Bound states of a network with nine attractive vertices and three leads

The wires are AB, BC, CD, HJ, IK, LN of length 1; AN, BM, CE, CF, DG, FH, FI, JL, KL, LM of length 2. Half-infinite leads start at F, H and J. A continuous ψ has the energy ∫ψ′² + Σαψ(vertex)², with α = −1 at A, B, F, G, H, I, K, M and N; α = 0 at J and L; α = 2 at C, D and E. Count the levels λ = −κ² below the continuum, and bound them.

Bounds on λ and κ are rounded outwards (lower ones down, upper ones up), and for the supersolution κ coth κℓ is rounded down and κ/sinh κℓ up. Percentages and factors come from the printed bounds, and are rounded up.

For given vertex values, named after the vertices, the least energy is approached with ψ linear on the wires and nearly constant on the leads:

A²/2 + 3B²/2 + 5C² + 7D²/2 + 5E²/2 + F²/2 − G²/2 + H²/2 + I²/2 + 3J²/2 + K²/2 + 5L²/2 + N²/2 − 2AB − AN − 2BC − BM − 2CD − CE − CF − DG − FH − FI − 2HJ − 2IK − JL − KL − LM − 2LN
= (5/2)(E − C/5)² − (1/2)(G + D)² + 4(D − C/4)² + (1/2)(A − 2B − N)² + (93/20)(C − 20B/93 − 10F/93)² + (1/2)(H − F − 2J)² + (1/2)(I − F − 2K)² − (1/2)(J + 2F + L)² − (3/2)(K + 2F/3 + L/3)² + (131/62)(F − 20B/393 + 248L/393)² − (1699/2358)(B − 160L/1699 + 1179M/1699 + 2358N/1699)² + (7923/3398)(L − 1859M/7923 − 3718N/7923)² + (1732/7923)(M + 2N)².

With four negative squares, there are exactly four negative levels. Only 13 squares appear, so there is also a bounded solution at exactly zero energy.

Cutting every wire at its midpoint lowers all levels, and forcing ψ = 0 at a vertex's neighbours raises the lowest. Either way, each attractive vertex is left at the centre of a star, whose κ solves one equation.

vertex | cut star | pinned star
A, I, K, N | κ[tanh(κ/2) + tanh(κ)] = 1, κ ≤ 0.888 | unbound: Σ1/ℓ = 3/2 ≥ 1
B | κ[2 tanh(κ/2) + tanh(κ)] = 1, κ ≤ 0.745 | unbound: Σ1/ℓ = 5/2 ≥ 1
F | κ[1 + 3 tanh(κ)] = 1, κ ≤ 0.445 | unbound: Σ1/ℓ = 3/2 ≥ 1
G | κ[tanh(κ)] = 1, κ ≤ 1.2 | κ[coth(2κ)] = 1, κ ≥ 0.957
H | κ[1 + tanh(κ/2) + tanh(κ)] = 1, κ ≤ 0.562 | unbound: Σ1/ℓ = 3/2 ≥ 1
M | κ[2 tanh(κ)] = 1, κ ≤ 0.772 | unbound: Σ1/ℓ = 1 ≥ 1

So −1.44 ≤ λ₁ ≤ −0.915.

For given vertex values, the least energy plus κ²∫ψ² is a quadratic form. Its matrix Q has the diagonal α + κ×(leads) + Σκ coth κℓ and the off-diagonals −κ/sinh κℓ. At κ = 0.99, (κ coth κℓ, κ/sinh κℓ) is (1.307, 0.854) for ℓ = 1; (1.028, 0.279) for ℓ = 2. Rounded down and applied to (1, 1, 1, 2, 1, 1, 20, 1, 1, 1, 1, 1, 1, 1), Q gives

A: 1.335×1 − 0.854×1 − 0.279×1 = 0.202
B: 2.642×1 − 0.854×(1 + 1) − 0.279×1 = 0.655
C: 6.670×1 − 0.854×(1 + 2) − 0.279×(1 + 1) = 3.55
D: 4.335×2 − 0.854×1 − 0.279×20 = 2.236
E: 3.028×1 − 0.279×1 = 2.749
F: 3.074×1 − 0.279×(1 + 1 + 1) = 2.237
G: 0.028×20 − 0.279×2 = 0.002
H: 2.325×1 − 0.279×1 − 0.854×1 = 1.192
I: 1.335×1 − 0.279×1 − 0.854×1 = 0.202
J: 3.325×1 − 0.854×1 − 0.279×1 = 2.192
K: 1.335×1 − 0.854×1 − 0.279×1 = 0.202
L: 4.391×1 − 0.279×(1 + 1 + 1) − 0.854×1 = 2.7
M: 1.056×1 − 0.279×(1 + 1) = 0.498
N: 1.335×1 − 0.279×1 − 0.854×1 = 0.202

Such a positive vector with no negative row (a supersolution) makes Q positive semidefinite, so λ₁ ≥ −0.9801. In general Q has one negative pivot for each level below −κ². Take the pivots from A to N.

At κ = 0.98 they are 1.32, 2.07, 6.29, 4.20, 3.01, 3.03, 0.00080, 2.27, 1.29, 2.98, 0.755, 4.23, 0.978, 1.06, and at 0.979 the negative one is G's −0.00012, so −0.9604 ≤ λ₁ ≤ −0.9584.
At κ = 0.729 they are 0.984, 1.30, 5.32, 3.83, 2.79, 2.14, −0.221, 1.65, 0.921, 2.20, 0.071, 1.69, 0.430, 0.017, and at 0.728 the negative ones are G's −0.22 and N's −0.039, so −0.5315 ≤ λ₂ ≤ −0.5299.
At κ = 0.635 they are 0.875, 1.00, 4.88, 3.70, 2.71, 1.83, −0.297, 1.43, 0.788, 1.89, −0.239, 3.95, 0.274, 0.0040, and at 0.634 the negative ones are G's −0.30, K's −0.24 and N's −0.0060, so −0.4033 ≤ λ₃ ≤ −0.4019.
At κ = 0.234 they are 0.554, −0.200, 10.0, 3.46, 2.51, 0.818, −0.531, 0.504, 0.110, −3.01, 0.077, 1.31, 0.232, 0.298, and at 0.233 the negative ones are B's −0.20, G's −0.53, J's −3.2 and M's −0.23, so −0.05476 ≤ λ₄ ≤ −0.05428.

Against those upper bounds, κ² of the deepest cut stars overstates the binding energies by at most 51%, 49%, 97% and a factor of 15, and the supersolution, with κ set just above the numerical ground state's, overstates the first by at most 2.3%.